Local-energy lower bounds in the S sector of (d, K⁺, Ξ⁻)

Particle 1 is a deuteron of mass 3.799, 2 is a kaon of mass 1, and 3 is a xi hyperon of mass 2.677, idealized as nonrelativistic point charges in continuous space. With ħ, e and the kaon's mass set to 1,
H = p₁²/7.598 + p₂²/2 + p₃²/5.354 − 1/r₁ − 1/r₂ + 1/r₁₂,
where r₁ and r₂ are measured from particle 3 and p₃ = −p₁ − p₂.
The S sector has L = 0 and even parity. Its continuum starts at E∞ = −0.78520097…, the 1s energy of (d, Ξ⁻), whose reduced mass is about 1.570. Bound the bottom E₁ of its spectrum from below without knowing any higher level, with gaps relative to |E∞|.

Bounds are rounded outwards (lower ones down, upper ones up). Gaps come from the printed numbers, as does the final percentage, which is rounded up.

Barta's inequality. Take φ = exp(−S), which needn't be normalizable. Writing ψ = φf gives ⟨H⟩ = ∫ |φ|² Σᵢ|∇ᵢf|²/(2mᵢ) + ⟨Hφ/φ⟩, so E₁ is at least the infimum of the local energy Hφ/φ = V + Σᵢ(ΔᵢS − |∇ᵢS|²)/(2mᵢ). The poles of the potential V cancel if S's slope in each distance is exactly that pair's reduced mass times its attraction, here 1.5704019 × 1, (2677/3677) × 1 and −(3799/4799) × 1. That gives S₀ ≈ 1.57040r₁ + 0.728039r₂ − 0.791623r₁₂ and, with θᵢ the angle at particle i,
Hφ/φ ≈ −1.545 + 0.327 cos θ₁ + 0.576 cos θ₂ − 0.427 cos θ₃.
This is least on a straight line, since a stationary triangle would need all three cosines' coefficients to share a strict sign. With particle 1, 2 or 3 in the middle it is −1.723, −2.221 or −0.215, so E₁ ≥ −2.23. Dropping the repulsion and p₃² gives −2.3995, which is worse. From above, 126 Hylleraas terms reach only −0.78514524, so the bound is E₁ ≤ E∞ ≤ −0.78520097.

Cubic corrections. Take S = S₀ + P/(ℓ² + r₁² + r₂²) with ℓ = 2, where the cubic P leaves those slopes unchanged wherever two particles meet. Hφ/φ is concave in P, so the best P solves a convex problem. Its terms were dropped one at a time, always the one least missed on a sample of triangles. The table admits them in the reverse order, and gives the best bound so far:
term added | E₁ ≥ | gap/|E∞|
r₁₂² | −2.23 | 1.8
r₁(r₂² − r₁₂²) | −1.725 | 1.2
r₂(r₁² − r₁₂²) | −1.628 | 1.1
r₂³ | −1.513 | 0.93
r₁³ | −1.405 | 0.79
r₁₂³ | −1.375 | 0.75
[r₁r₂(r₁ + r₂ − r₁₂) + r₁₂(r₁² + r₂²)/2] | −1.146 | 0.46
r₁₂(r₁² − r₂²) | −1.128 | 0.44
r₁² | −1.094 | 0.39
r₂² | −1.085 | 0.38
With all the terms, ℓ = 0.4 gives −1.272, ℓ = 0.9 gives −1.163, ℓ = 5 gives −1.202 and ℓ = 10 gives −1.539.

Certificates. Clearing denominators turns Hφ/φ − E into a polynomial of degree 11, and its Bernstein coefficients are checked to be nonnegative on boxes of size and shape that cover all triangles, however large. With P's coefficients rounded, which can cost a little,
P = 0.68r₁₂² − 0.54r₁(r₂² − r₁₂²) proves E₁ ≥ −1.736;
P = 1.1r₁₂² − 0.22r₁³ − 0.32r₂³ − 0.18r₁(r₂² − r₁₂²) − 0.25r₂(r₁² − r₁₂²) proves E₁ ≥ −1.419;
P = 1.09r₁² + 1.14r₁₂² − 0.909r₁³ − 0.815r₂³ − 0.599r₁₂³ − 1.03r₁(r₂² − r₁₂²) − 0.799r₂(r₁² − r₁₂²) − 0.348r₁₂(r₁² − r₂²) + 0.99[r₁r₂(r₁ + r₂ − r₁₂) + r₁₂(r₁² + r₂²)/2] proves E₁ ≥ −1.096. On a few triangles, the local energy of S₀ compares as follows with that for the last P, whose three parts use the unrounded slopes:
r₁, r₂, r₁₂ | Hφ/φ for S₀ | S's three slopes | V | terms linear in S | quadratic term | Hφ/φ
0.7, 1.4, 2.1 | −0.21 | 1.72, 0.589, 0.0369 | −1.67 | 1.97 | −0.84 | −0.54
0.7, 3.5, 2.8 | −1.72 | 1.49, −0.0956, 0.401 | −1.357 | 1.412 | −0.567 | −0.512
1.4, 0.7, 0.7 | −2.22 | 1.27, 0.602, −0.288 | −0.714 | 1.185 | −1.175 | −0.704
1.4, 2.1, 2.8 | −0.71 | 1.35, 0.265, 0.256 | −0.83333 | 0.52501 | −0.76144 | −1.06976
1.4, 7, 7 | −0.99 | 1.52, −0.0615, 0.269 | −0.71 | 0.65 | −0.78 | −0.84
2.1, 2.8, 3.5 | −0.89 | 1.11, 0.161, 0.329 | −0.548 | 0.234 | −0.576 | −0.890
3.5, 1.4, 2.8 | −1.70 | 0.556, 0.712, 0.161 | −0.643 | 0.784 | −0.545 | −0.404
4.2, 5.6, 7 | −0.89 | 0.933, 0.171, 0.281 | −0.27 | 0.06 | −0.43 | −0.64

What holds the cubic bound down at ℓ = 2. The dual optimum (uncertified) is a distribution over the triangles where Hφ/φ is least. Each row merges nearby triangles and shows the heaviest:
weight | r₁, r₂, r₁₂
51% | 1.33, 2.35, 3.13
17% | infinitely large, as 1.00 : 1.00 : ≈ 0 (flat)
14% | ≈ 0, 2.09, 2.09 (flat)
11% | 0.624, 0.624, ≈ 0 (flat)
5% | infinitely large, as 1.00 : ≈ 0 : 1.00 (flat)
2% | 1.39, ≈ 0, 1.39 (flat)
< 1% | all others

Higher degrees. Take S = S₀ + P/(ℓ² + r₁² + r₂²)ⁿ, with P of degree 2n + 1 and ℓ from a coarse scan:
n | coefficients | ℓ | E₁ ≥ | gap/|E∞| | seconds
1 | 10 | 2 | −1.085 | 0.38 | 0.7
2 | 40 | 2 | −0.79016 | 0.0063 | 6
3 | 98 | 2 | −0.78521276 | 1.5e-5 | 100
At n = 3 the proof falls short of the optimum on sampled triangles by over 15% of the gap, so these functions may allow a better bound.
So −0.78521276 ≤ E₁ ≤ −0.78520097. That doesn't decide whether the K⁺ binds, but any binding is under 0.0016% of |E∞|.